Two-dimensional LiHe⁴⁺ at a bond length of 0.6, odd in x: a lower bound from the local energy, built term by term

An electron moves in the xz plane around two fixed nuclei on the z axis: A, of charge 3, at z = −0.3, and B, of charge 2, at z = 0.3. Its distances are a from A and b from B. E is the lowest level that is odd in x. In atomic units, without the constant Coulomb energy between A and B,
  H = −∇²/2 + V, with V = −3/a − 2/b.
A large variational calculation gives E ≈ −4.51772 (computed), and the continuum for this symmetry starts at 0. The task is to prove a lower bound without a basis set.

Use the elliptic coordinates λ = 5(a + b)/3 and μ = 5(a − b)/3, and let p = λ² − μ², so that λ ≥ 1, −1 ≤ μ ≤ 1 and V = 10μ/(3p) − 50λ/(3p). The lowest state is unique and has no nodes beyond those that its symmetry forces, so it is χ times a function of λ and μ, where χ = x. As ∇²χ = 0, ∇²(χf) = χΔf, where Δf = ∇²f + 2∇χ·∇f/χ. Then
  |∇λ|² = 100(λ² − 1)/(9p), |∇μ|² = 100(1 − μ²)/(9p), ∇λ·∇μ = 0, Δλ = 100λ/(3p), Δμ = −100μ/(3p).

The local energy of φ = χ exp(−S) is
  W = Hφ/φ = V + ΔS/2 − |∇S|²/2.
For any state ψ of this form, integration by parts gives ⟨ψ|H − W|ψ⟩ = ∫|∇ψ − ψ∇φ/φ|²/2 ≥ 0, so E ≥ inf W (Barta's inequality). Here S must be finite inside the region. It may have cusps, but no kink across a line, which would add a delta function to W. W is concave in the coefficients of S, so optimizing them is a convex problem with one constraint for each configuration, and only a few constraints are active. Adding a multiple of f to S changes W at the rate Δf/2 − ∇S·∇f. It can raise the best bound by at most its coefficient times the sum of these rates, weighted by the active constraints' Lagrange multipliers. Limits are for ε → 0⁺. Where W diverges, the constraint is that its leading coefficient is not negative, and the rates are those of that coefficient. The rates use the printed coefficients. Multipliers and optimized values are only computed. The multipliers add up to 1, apart from those where W diverges, and negligible ones are left out. “Proved” means that W ≥ the bound, with its denominators cleared, was verified rigorously for all configurations by Bernstein subdivision. Proved bounds are rounded down, and the gaps and their percentages come from the bounds and E as printed.

Start with S = αλ + βμ, for which
  W = −50α²(λ² − 1)/(9p) − 50β²(1 − μ²)/(9p) + 50(α − 1)λ/(3p) + 10(1 − 5β)μ/(3p).
With β = 0.2 and α = 1, E ≥ −5.56 is proved, which leaves a gap of 1.0 to the computed E.
At the optimum, the active constraints are:
  (1) λ = 6, μ = 1 (on the axis, 1.5 from B): W = −50α²/9 + 20α/7 − 10β/21 − 58/21, multiplier 1
  (2) λ = 1, μ = ε − 1 (at A): εW → 25α/3 + 25β/3 − 10, multiplier 0.52
  (3) λ = 1 + ε, μ = 1 (at B): εW → 25α/3 − 25β/3 − 20/3, multiplier 0.47
Constraint (1) lies on μ = 1, where
  W = −50α²/9 + 10(1 − 5β)/(3(λ² − 1)) + 50(α − 1)λ/(3(λ² − 1)).

Each new term comes from a scan of simple ones, with constants sized from the variational wave function. Every candidate in turn is added, with all the coefficients roughly optimized, and one is picked by how much of the gap it closes, with a penalty for a long Δf. The other candidates shown are sampled afterwards, favouring those that gain, but leaving out any that beat it or nearly tie. Pairs of the candidates shown are tried too, though some may be skipped. A pair is kept only if it looks clearly better than those tried that include the term picked and have no tiny coefficient. The search also tries dropping a term that it added earlier, or changing any constant in it. These tries are reported only when they are adopted.

Round 1. About 60 candidates are tried for a term γf, including these:
  f = 1/(4 − μ), Δf = (200(1 − μ²)/(4 − μ)³ − 300μ/(4 − μ)²)/(9p).
  f = ln(3 − μ²), Δf = (200(4μ² − 1)/(3 − μ²) + 400(μ⁴ − μ²)/(3 − μ²)²)/(9p).
  f = ln(1 + μ²), Δf = (200(1 − 4μ²)/(1 + μ²) + 400(μ⁴ − μ²)/(1 + μ²)²)/(9p).
  f = μ⁴, Δf = 400(μ² − 2μ⁴)/(3p).
  f = ln(1 + λ + μ), Δf = (300(λ − μ)/(1 + λ + μ) + 100(μ² − λ²)/(1 + λ + μ)²)/(9p).
  f = μ², Δf = 200(1 − 4μ²)/(9p).
With all the coefficients optimized again:
  f | rates at (1), (2), (3) | weighted sum | best γ | bound
  1/(4 − μ) | −0.053, 0.33, −0.93 | −0.32 | −7.5 | −4.66
  ln(3 − μ²) | 0.48, 8.3, 8.3 | 8.7 | 0.29 | −4.65
  ln(1 + μ²) | −0.48, −8.3, −8.3 | −8.7 | −0.16 | −4.74
  μ⁴ | −1.9, −33, −33 | −35 | −0.065 | −4.86
  ln(1 + λ + μ) | −1.2, 17, 0 | 7.6 | no gain (meaning under about 1% of what is left to gain)
  μ² | −0.95, −17, −17 | −18 | −0.10 | −4.62
Keep μ², so that S = αλ + βμ + γμ².
With γ = −0.103, β = 0.216 and α = 0.86, E ≥ −4.624 is proved, which leaves a gap of 0.11.
At the optimum, the active constraints are:
  (1) λ = 2.2, μ = −0.38 (0.55 from A): multiplier 0.86
  (2) λ = 2.2, μ = 1 (on the axis, 0.36 from B): W = −50α²/9 + 1375α/144 − 625β/144 − 625γ/72 − 625/72, multiplier 0.14

Round 2. About 55 candidates are tried for a term δf, including these:
  f = ln(20 + λ² − μ²), Δf = (400(λ² − μ² − λ⁴ + μ⁴)/(20 + λ² − μ²)² − 400(1 − 2λ² − 2μ²)/(20 + λ² − μ²))/(9p).
  f = λμ², Δf = 100λ(2 − 5μ²)/(9p).
  f = ln(1 + λ), Δf = (300λ/(1 + λ) − 100(λ² − 1)/(1 + λ)²)/(9p).
  f = μ³, Δf = 100(2μ − 5μ³)/(3p).
  f = ln(2 + μ), Δf = (100(μ² − 1)/(2 + μ)² − 300μ/(2 + μ))/(9p).
With all the coefficients optimized again:
  f | rates at (1), (2) | weighted sum | best δ | bound
  ln(20 + λ² − μ²) | 0.16, 0.64 | 0.23 | 0.32 | −4.558
  λμ² | 3.19, −19.1 | 0.069 | no gain
  ln(1 + λ) | −0.45, −0.54 | −0.46 | −0.17 | −4.544
  μ³ | −2.0, −13 | −3.5 | −0.0065 | −4.606
  ln(2 + μ) | 0.079, −1.4 | −0.13 | −0.11 | −4.608
Keep ln(1 + λ), so that S = αλ + βμ + γμ² + δ ln(1 + λ).
With δ = −0.173, γ = −0.1, β = 0.2137 and α = 0.9044, E ≥ −4.545 is proved, which leaves a gap of 0.027.
At the optimum, the active constraints are:
  (1) λ = 1.98, μ = −0.38 (0.48 from A): multiplier 0.75
  (2) λ = 1/ε + 1, μ = 0 (far away, in the midplane): W → −50α²/9, multiplier 0.13
  (3) λ = 2, μ = 1 (on the axis, 0.30 from B): multiplier 0.12
Constraint (2) lies on λ = 1/ε + 1, where
  W → −50α²/9.

Round 3. About 50 candidates are tried for a term ηf, including these:
  f = μ⁴.
  f = ln(2 + μ).
  f = ln(10 + λ − μ), Δf = (300(λ + μ)/(10 + λ − μ) + 100(μ² − λ²)/(10 + λ − μ)²)/(9p).
  f = 1/(4 − μ).
  f = 1/(4 + μ), Δf = (300μ/(4 + μ)² + 200(1 − μ²)/(4 + μ)³)/(9p).
The rates are left out, because not all their weighted sums are reliable.
With all the coefficients optimized again:
  f | best η | bound
  μ⁴ | −0.0020 | −4.5418
  ln(2 + μ) | −0.10 | −4.5285
  ln(10 + λ − μ) | 0.059 | −4.5410
  1/(4 − μ) | −1.5 | −4.5293
  1/(4 + μ) | 1.3 | −4.5254
Keep 1/(4 + μ), so that S = αλ + βμ + γμ² + δ ln(1 + λ) + η/(4 + μ).
With η = 1.3, δ = −0.177, γ = −0.1184, β = 0.2979 and α = 0.9025, E ≥ −4.5258 is proved, which leaves a gap of 0.0081.
At the optimum, the active constraints are:
  (1) λ = 1.99, μ = −0.24 (0.53 from A): multiplier 0.63
  (2) λ = 2, μ = 0.78 (0.37 from B): multiplier 0.16
  (3) λ = 1/ε + 1, μ = 0 (far away, in the midplane): W → −50α²/9, multiplier 0.13
  (4) λ = 2, μ = −1 (on the axis, 0.30 from A): multiplier 0.08
Constraint (4) lies on μ = −1, where
  W = 50δλ/(3(1 + λ)(λ² − 1)) − 50δ/(9(1 + λ)²) + 10(45β − 90γ − 5η − 9)/(27(λ² − 1)) + 50(α − 1)λ/(3(λ² − 1)) − 50(α + δ/(1 + λ))²/9.

Round 4. About 45 candidates are tried for a term ζf, including these:
  f = μ⁴/λ², Δf = 200(2μ²/λ² − μ⁴/λ⁴ − 4μ⁴/λ²)/(3p).
  f = ln(10 + λ² − μ²), Δf = (400(λ² − μ² − λ⁴ + μ⁴)/(10 + λ² − μ²)² − 400(1 − 2λ² − 2μ²)/(10 + λ² − μ²))/(9p).
  f = ln(1.3 − μ²), Δf = (200(4μ² − 1)/(1.3 − μ²) + 400(μ⁴ − μ²)/(1.3 − μ²)²)/(9p).
  f = λ/(1 + λ), Δf = 100(2 + λ)/(9(1 + λ)²(λ² − μ²)).
  f = ln(1 + μ²).
With all the coefficients optimized again:
  f | rates at (1), (2), (3), (4) | weighted sum | best ζ | bound
  μ⁴/λ² | 0.23, −0.14, 0, −3.9 | −0.19 | no gain
  ln(10 + λ² − μ²) | 0.48, 1.1, 0, 1.7 | 0.61 | 0.0077 | −4.5211
  ln(1.3 − μ²) | −2.2, 3.7, 0, 37 | 2.2 | 0.00097 | −4.5246
  λ/(1 + λ) | −0.16, −0.19, 0, −0.22 | −0.15 | −0.041 | −4.5195
  ln(1 + μ²) | 2.1, −3.6, 0, −5.6 | 0.30 | 0.0012 | −4.5252
Keep λ/(1 + λ), so that S = αλ + βμ + γμ² + δ ln(1 + λ) + η/(4 + μ) + ζλ/(1 + λ).
With ζ = −0.041, η = 1.3, δ = −0.1633, γ = −0.11828, β = 0.29786 and α = 0.90193, E ≥ −4.51953 is proved, which leaves a gap of 0.0018.

In all, S = 0.90193λ + 0.29786μ − 0.11828μ² − 0.1633 ln(1 + λ) + 1.3/(4 + μ) − 0.041λ/(1 + λ)
gives E ≥ −4.51953. The gap is 0.17% of the first one, and 0.040% of the binding energy. Optimized, all the terms give −4.51950, and leaving out one that was added earlier would give:
  without μ²: −4.648
  without ln(1 + λ): −4.5362
  without 1/(4 + μ): −4.538